Shooting with a truncated series for a quartic-plus-octic potential on the half-line

(a) A particle on the half-line x > 0, with ψ(0) = 0, has H = −d²/dx² + V with V = x⁸/2 + 4x⁴ (ħ²/2m = 1). E₀ is its lowest energy. Enclose E₀ with a few terms of a Taylor series.
(b) As in (a), with V = x⁸ + 4x⁴.
(c) As in (a), with V = 2x⁸ + 4x⁴.

Bounds are rounded outwards (lower ones down, upper ones up). Gaps and percentages come from the rounded numbers as printed.

(a) Writing ψ = xf(x) makes f a radial function in 3 dimensions, with ∇²f = f″ + 2f′/x and weight x².

Solve (H − E)Pφ = 0 by a series P = Σcₙxⁿ with c₀ = 1, and cut it off, leaving (H − E)Pφ = Rφ. If P > 0 and R ≥ 0, Barta's inequality gives E₀ ≥ E. If R ≤ 0 up to a first zero of P, then Pφ cut off there is a trial state, and E₀ ≤ E.

With E = 6 and φ = e^(−3x²/4), n(n + 1)cₙ = (3n − 15/2)cₙ₋₂ − (9/4)cₙ₋₄ + 4cₙ₋₆ + (1/2)cₙ₋₁₀. So c₂ = (−3/2)/6 = −1/4, c₄ = (−9/8 − 9/4)/20 = −27/160 and c₆ = (−567/320 + 9/16 + 4)/42 = 893/13440. Stopping there,
  P = 893x⁶/13440 − 27x⁴/160 − x²/4 + 1 = (x² − 8/3)²(893x²/13440 + 9/64) + 907x⁴/20160 + 26x²/945 > 0
  R = 893x¹⁴/26880 − 27x¹²/320 + 473x¹⁰/3360 − 1163x⁸/3584 + 853x⁶/1792 = x⁶(x² − 2)²(893x⁴/26880 + 543x²/14336 + 853/7168) + 2287x¹²/215040 + 4343x¹⁰/107520 ≥ 0
so E₀ ≥ 6.

With E = 20/3 and φ = e^(−3x²/2), n(n + 1)cₙ = (6n − 29/3)cₙ₋₂ − 9cₙ₋₄ + 4cₙ₋₆ + (1/2)cₙ₋₁₀. So c₂ = (7/3)/6 = 7/18, c₄ = (301/54 − 9)/20 = −37/216 and c₆ = (−2923/648 − 7/2 + 4)/42 = −2599/27216. Stopping there,
  P(2) = 1 + 14/9 − 74/27 − 10396/1701 < 0
  −R = 2599x¹⁴/54432 + 37x¹²/432 + 319x¹⁰/1701 − 2039x⁸/3024 + 46003x⁶/81648 = x⁶(x² − 1)²(2599x⁴/54432 + 2465x²/13608 + 27329/54432) + 253x⁸/1701 + 10019x⁶/163296 ≥ 0 up to x = 2
so E₀ ≤ 20/3 < 6.67.

So 6.00 ≤ E₀ ≤ 6.67, a gap of 11% of the zero-point energy. Numerically (uncertified) E₀ ≈ 6.364. On the same scale the lower bound misses it by 5.7%, and the upper by 4.8%.

(b) With E = 6 and φ = e^(−3x²/4), n(n + 1)cₙ = (3n − 15/2)cₙ₋₂ − (9/4)cₙ₋₄ + 4cₙ₋₆ + cₙ₋₁₀. So c₂ = (−3/2)/6 = −1/4, c₄ = (−9/8 − 9/4)/20 = −27/160 and c₆ = (−567/320 + 9/16 + 4)/42 = 893/13440. Stopping there,
  P = 893x⁶/13440 − 27x⁴/160 − x²/4 + 1 = (x² − 8/3)²(893x²/13440 + 9/64) + 907x⁴/20160 + 26x²/945 > 0
  R = 893x¹⁴/13440 − 27x¹²/160 + 53x¹⁰/3360 + 629x⁸/3584 + 853x⁶/1792 = x⁶(x² − 2)²(893x⁴/13440 + 163x²/1680 + 853/7168) + 2053x¹⁰/107520 + 2023x⁸/7680 ≥ 0
so E₀ ≥ 6.

With E = 7 and φ = e^(−5x²/4), n(n + 1)cₙ = (5n − 19/2)cₙ₋₂ − (25/4)cₙ₋₄ + 4cₙ₋₆ + cₙ₋₁₀. So c₂ = (1/2)/6 = 1/12 and c₄ = (7/8 − 25/4)/20 = −43/160. Stopping there,
  P(2) = 1 + 1/3 − 43/10 < 0
  −R = 43x¹²/160 − x¹⁰/12 + 3x⁸/40 − 773x⁶/384 + 1949x⁴/960 = x⁶(x² − 3/2)²(43x²/160 + 347/480) + (1049/640)x⁴(x² − 3494/3147)² + 5897x⁴/604224 ≥ 0 up to x = 2
so E₀ ≤ 7.

So 6.00 ≤ E₀ ≤ 7.00, a gap of 15% of the zero-point energy. Numerically (uncertified) E₀ ≈ 6.604. On the same scale the lower bound misses it by 9.1%, and the upper by 6.0%.

(c) With E = 6 and φ = e^(−9x²/4), n(n + 1)cₙ = (9n − 21/2)cₙ₋₂ − (81/4)cₙ₋₄ + 4cₙ₋₆ + 2cₙ₋₁₀. So c₂ = (15/2)/6 = 5/4 and c₄ = (255/8 − 81/4)/20 = 93/160. Stopping there,
  P = 93x⁴/160 + 5x²/4 + 1 > 0
  R = 93x¹²/80 + 5x¹⁰/2 + 173x⁸/40 − 4333x⁶/640 + 1271x⁴/320 = x⁴(x² − 1/2)²(93x⁴/80 + 293x²/80 + 2463/320) + 7x⁶/640 + 2621x⁴/1280 ≥ 0
so E₀ ≥ 6.

With E = 15/2 and φ = e^(−5x²/4), n(n + 1)cₙ = (5n − 10)cₙ₋₂ − (25/4)cₙ₋₄ + 4cₙ₋₆ + 2cₙ₋₁₀. So c₂ = 0/6 = 0 and c₄ = (−25/4)/20 = −5/16. Stopping there,
  P(2) = 1 − 5 < 0
  −R = 5x¹²/8 − 3x⁸/4 − 125x⁶/64 + 9x⁴/4 = x⁶(x² − 5/4)²(5x²/8 + 25/16) + (279/128)x⁴(x² − 125/124)² + 2223x⁴/63488 ≥ 0 up to x = 2
so E₀ ≤ 15/2 = 7.5.

So 6.00 ≤ E₀ ≤ 7.50, a gap of 22% of the zero-point energy. Numerically (uncertified) E₀ ≈ 6.964. On the same scale the lower bound misses it by 14%, and the upper by 7.7%.